Tangent bounds for a 3D quantum dot with 13 electrons (11 up, 2 down) at coupling 1/4

In the 3D continuum and in oscillator units, 13 electrons (11 up, 2 down) have H = Σ (pᵢ² + rᵢ²)/2 + Σ 1/(4rᵢⱼ), with 78 pairs. Bound the lowest energy E.

Final and intermediate bounds are rounded outwards (lower ones down, upper ones up), with their coefficients rounded in the safe direction. Gaps come from the printed bounds.

1. No repulsion. The shells hold 1, 3, 6, 1 up and 1, 1 down, with 19 quanta in all, so E ≥ 19 + 39/2 = 38.5.

2. One tangent. 1/r is convex in r², so 1/r ≥ 3/(2d) − r²/(2d³) for any d > 0, which leaves a solvable oscillator. The sum of rᵢⱼ² is the particle number times the sum of squared distances from the centre of mass, so only the relative modes soften, to a frequency Ω. Here Ω² = 1 − 3.25/d³ and the constant is 29.25/d. Filling shells, the relative modes give at least 37Ω. At and near the optimized d:
d = 2.4: Ω = √(1 − 3.25/2.4³) ≥ 0.8745 and E ≥ 3/2 + 37·0.8745 + 29.25/2.4 = 46.044
d = 2.6: Ω = √(1 − 3.25/2.6³) ≥ 0.9028 and E ≥ 3/2 + 37·0.9028 + 29.25/2.6 ≥ 46.153
d = 3.3: Ω = √(1 − 3.25/3.3³) ≥ 0.9537 and E ≥ 3/2 + 37·0.9537 + 29.25/3.3 ≥ 45.650

3. A tangent for each kind of pair. Take d = 2.4 for the 22 ↑↓ pairs, 2.7 for the 55 ↑↑ pairs and 2.4 for the one ↓↓ pair.
The ↑ and ↓ clouds oscillate against each other at √(1 − 3.25/2.4³) ≥ 0.8745.
Within ↑ there are at least 33 quanta with zero-point motion, at √(1 − 2.75/2.7³ − 0.5/2.4³) ≥ 0.9078.
Within ↓ there are at least 5/2 quanta with zero-point motion, at √(1 − 0.5/2.4³ − 2.75/2.4³) ≥ 0.8745.
E ≥ 3/2 + (3/2)·0.8745 + 33·0.9078 + (5/2)·0.8745 + 8.25/2.4 + 20.625/2.7 + 0.375/2.4 ≥ 46.188.

4. Onsager's smearing. Smear each electron over a ball of radius 0.43R, which can only lower the repulsion, and add an opposite ball of charge 13 and radius R at their centre of mass. The field's energy is positive, a ball's own is 0.6Q²/radius, and the big one's potential at a distance s is at least 13(3R² − s²)/(2R³). So Σ 1/rᵢⱼ ≥ C/R − Σ rᵢⱼ²/(2R³), with C = 1.5·13² − 0.3·13²·0.43² − 0.6·13² − 0.6·13/0.43 ≥ 124.5, where step 2 had 117.
R = 2.54: Ω = √(1 − 3.25/2.54³) ≥ 0.8953 and E ≥ 3/2 + 37·0.8953 + 31.125/2.54 ≥ 46.880

5. A determinant. Fill the unit oscillator's orbitals, labelled by Cartesian quanta: (0,0,0) (1,0,0) (0,1,0) (0,0,1) (2,0,0) (1,1,0) (1,0,1) (0,2,0) (0,1,1) (0,0,2) (1,1,1) for spin up; (0,0,0) (0,1,0) for spin down. The pair distribution follows from the form factors ⟨a|e^(ik·r)|b⟩, quoted without e^(−x/2), where x = k²/2. Each mode contributes the Laguerre polynomial Lₙ(y) on the diagonal, and the squared modulus (m!/n!)y^(n−m)[Lₘ^(n−m)(y)]² between m < n quanta, with y half the square of that component of k.
Averaged over directions, the square of the diagonal form factors' sum is 169 − 494x/3 + 58.4x² − 319x³/35 + 779x⁴/1260 − 17x⁵/1155 + x⁶/5005.
Exchange removes the sum of all squared moduli, 11 + 5.2x² − 29x³/35 + 31x⁴/140 + x⁵/231 + x⁶/5005 (spin up) and 2 + x²/5 (spin down).
Halving the rest, Σ⟨e^(ik·rᵢⱼ)⟩ = (78 − 247x/3 + 53x²/2 − 29x³/7 + 25x⁴/126 − x⁵/105)e^(−x). By Fourier transformation, xʲe^(−x) adds to ⟨rˢ⟩ the Gaussian's value times (−s/2)(1 − s/2)…(j − 1 − s/2).
In Σ⟨1/rᵢⱼ⟩ the powers of x count as 1, 1/2, 3/4, 15/8, … times √(2/π), which gives (78 − 247/6 + 159/8 − 435/56 + 125/96 − 9/32)·√(2/π) ≤ 39.864.
No particle can lose a quantum, so the centre of mass is in its ground state, and the relative motion has the oscillator energy 19 + 18 = 37, half of it kinetic.

6. The upper bound. Stretching only the relative coordinates by t gives ⟨H⟩ ≤ 3/2 + 37/(2t²) + 37t²/2 + 9.966/t. At t = 1.065, E ≤ 48.152.

Result: 46.880 ≤ E ≤ 48.152. Relative to the trial energy's rise above step 1, 9.652, the gaps are 20.7% (one tangent), 20.3% (tangents by spin) and 13.2% (Onsager). The trial state's pairs have an rms distance of 1.065·√(13·37/78) ≈ 2.64 and a mean 1/r of 0.480, where step 2's tangent at d = 2.6 credits them with 0.379.

The smearing and the same determinant at other couplings, with gaps relative to the upper bound's rise above 77/2:
Coupling 0.05: 40.2139 ≤ 3/2 + 37·√(1 − 0.65/2.44³) + 6.225/2.44 ≤ E ≤ 3/2 + (37/2)(1.013² + 1/1.013²) + 1.9932/1.013 ≤ 40.4800, a gap of 13.4%
Coupling 0.15: 43.584 ≤ 3/2 + 37·√(1 − 1.95/2.5³) + 18.675/2.5 ≤ E ≤ 3/2 + (37/2)(1.04² + 1/1.04²) + 5.9796/1.04 ≤ 44.364, a gap of 13.3%
Coupling 0.375: 50.909 ≤ 3/2 + 37·√(1 − 4.875/2.6³) + 46.6875/2.6 ≤ E ≤ 3/2 + (37/2)(1.1² + 1/1.1²) + 14.949/1.1 ≤ 52.765, a gap of 13.0%
Coupling 0.625: 58.678 ≤ 3/2 + 37·√(1 − 8.125/2.73³) + 77.8125/2.73 ≤ E ≤ 3/2 + (37/2)(1.15² + 1/1.15²) + 24.915/1.15 ≤ 61.621, a gap of 12.7%
Coupling 1.25: 76.721 ≤ 3/2 + 37·√(1 − 16.25/3³) + 155.625/3 ≤ E ≤ 3/2 + (37/2)(1.29² + 1/1.29²) + 49.83/1.29 ≤ 82.031, a gap of 12.2%